A donor in a prolate valley and a magnetic field

The masses along x, y and z are 1, 1 and 5. In effective atomic units H = ½(p_x + A_x)² + ½(p_y + A_y)² + 0.1p_z² − 1/r, with A = 0.025(−y, x, 0) for a field B = 0.05. Enclose E, the second level with L_z = m = −2 and odd parity under z → −z, in the 3D continuum.

Bounds are rounded outwards (lower ones down, upper ones up). Gaps and percentages come from the printed numbers.

Without the attraction the spectrum starts at E₀ = 0.025, the lowest Landau level.

Lowering every inverse mass to 0.2 and dropping the harmonic term leaves a Coulomb level with n = 5, so E ≥ −1/(2·0.2·5²) − 0.05 ≥ −0.15000.

To prove E ≥ ε, show that H − ε has at most one negative eigenvalue. For a share t of the kinetic energy, write H − ε = [t(p² + λ²)/2 − 1/r] + W. The bracket is diagonal in the Sturmians, which are Coulomb functions with the common exponent λ and ⟨1/r⟩ = 1. Its entries are tλn − 1, with n = radial nodes + ℓ + 1, so only the first few are negative. W is a sum of squares ‖Xψ‖². Projecting each Xψ on a few Sturmians can only lower it, and leaves a finite matrix (Bazley–Fox).

Take t = 0.2, λ = 0.84 and ε = −0.06057, so that W = 0.4|p_x − ip_y − 0.025i(x − iy)|² + 0.0000625(x² + y²) + 0.00001 in this sector, where |X|² means X†X. Drop the last term, which is positive. Let c₁ to c₈ be ψ's coefficients on (nℓ) = 4f, 5f, 6f, 6h, 7f, 7h, 8f, 8h. The bracket is nonnegative on all others, and on these it gives
  −0.328c₁² − 0.16c₂² + 0.008c₃² + 0.008c₄² + 0.176c₅² + 0.176c₆² + 0.344c₇² + 0.344c₈².
Projected on n ≤ 6, the term in |p_x − ip_y − 0.025i(x − iy)|² adds
  0.6193(c₁ + 0.5383c₂ − 0.1779c₃ + 0.5095c₄ − 0.1539c₅ + 0.1689c₆ + 0.01270c₇ − 0.01380c₈)²
  + 0.4430(c₂ + 0.4270c₃ − 0.1279c₄ − 0.5600c₅ + 0.6347c₆ + 0.04097c₇ − 0.04454c₈)².
The term in x² + y² adds
  0.006327(c₁ − (3√2/4)c₂ + (1/2)c₃ − (√5/5)c₄ − (√30/60)c₅ + (√15/30)c₆)²
  + 0.008700(c₂ − √2 c₃ + (4√10/55)c₄ + (√15/5)c₅ − (√30/11)c₆ − 0.1557c₇ + 0.1693c₈)²
  + 0.004519(c₃ − 1.351c₅ + (2√330/75)c₇)²
  + 0.005177(c₄ − (41√3/90)c₆ + (√78/45)c₈)²
  + 0.001392(c₅ − (2√11/11)c₇)²
  + 0.003564(c₆ − (√26/13)c₈)².
The sum has the diagonal 0.298, 0.478, 0.132, 0.183, 0.345, 0.381, 0.347, 0.346. Eliminating c₈ down to c₁ gives the pivots 0.346, 0.347, 0.380, 0.262, 0.182, 0.045, 0.019, −0.312. With only one negative pivot, E ≥ −0.06057.

Now every square is projected on n ≤ N + 1 and ℓ ≤ max ℓ + 1. The upper bound is Rayleigh–Ritz's on n ≤ N, with its own λ, and both are checked in interval arithmetic.
N | max ℓ | functions | λ | t | lower | upper | gap/binding | seconds, given λ
5 | 4 | 2 | 0.8 | 0.2 | −0.061 | −0.016 | 0.65 | 0.06
6 | 5 | 4 | 0.8 | 0.184 | −0.0483 | −0.0400 | 0.12 | 0.05
8 | 7 | 9 | 0.8 | 0.175 | −0.04415 | −0.04306 | 0.016 | 0.07
10 | 9 | 16 | 0.8 | 0.17 | −0.043881 | −0.04373 | 0.0022 | 0.07
13 | 12 | 30 | 1 | 0.11 | −0.0438413 | −0.0438311 | 1.5e-4 | 0.08
17 | 16 | 56 | 1.2 | 0.086 | −0.043838836 | −0.043838751 | 1.2e-6 | 0.09
23 | 20 | 108 | 1.5 | 0.057 | −0.04383881511 | −0.04383881447 | 9.3e-9 | 0.1
The binding energy obeys 0.06883881447 ≤ E₀ − E ≤ 0.06883881511, and relative gaps use its lower end. The earlier lower bounds fall short of the best upper one by 154% (heaviest mass) and 24% (the worked projection).

At N = 13 and ε = −0.0438413, W = 0.445|p_x − ip_y − 0.025i(x − iy)|² + 0.000034375(x² + y²) + 0.045p_z² + 0.0055913. Without the term in |p_x − ip_y − 0.025i(x − iy)|², the bound is −0.131; without x² + y², the bound is −0.0469; without p_z², the bound is −0.055.

Keeping only the lowest angular momenta, at N = 13 and the same λ, with t searched afresh:
max ℓ | its weight in ψ at N = 23 (uncertified) | lower | upper
3 | 0.5808 | −0.066 | −0.021
5 | 0.3509 | −0.0484 | −0.0407
7 | 0.0615 | −0.04417 | −0.04328
9 | 0.0063 | −0.043866 | −0.043767

The best Ritz function's moments (uncertified) are ⟨1/r⟩ ≈ 0.0948, ⟨x² + y²⟩ ≈ 85.7, ⟨z²⟩ ≈ 64.4, ⟨p_x² + p_y²⟩ ≈ 0.112 and ⟨p_z²⟩ ≈ 0.181.

Other levels, bounded the same way:
sector | level | lower | upper | level − E ≥ | ≤
m = 0, even in z | 1 | −0.790748 | −0.790733 | −0.746910 | −0.746894
m = 0, odd in z | 1 | −0.292088 | −0.292086 | −0.248250 | −0.248247
m = −1, even in z | 1 | −0.181165 | −0.181145 | −0.137327 | −0.137306
m = −2, odd in z | 1 | −0.070898 | −0.070895 | −0.027060 | −0.027056

Varying B:
B | E₀ | binding at least | at most
0.015 | 0.0075 | 0.048901 | 0.048902
0.035 | 0.0175 | 0.061732 | 0.061733
0.05 | 0.025 | 0.068838 | 0.068839
0.07 | 0.035 | 0.076540 | 0.076547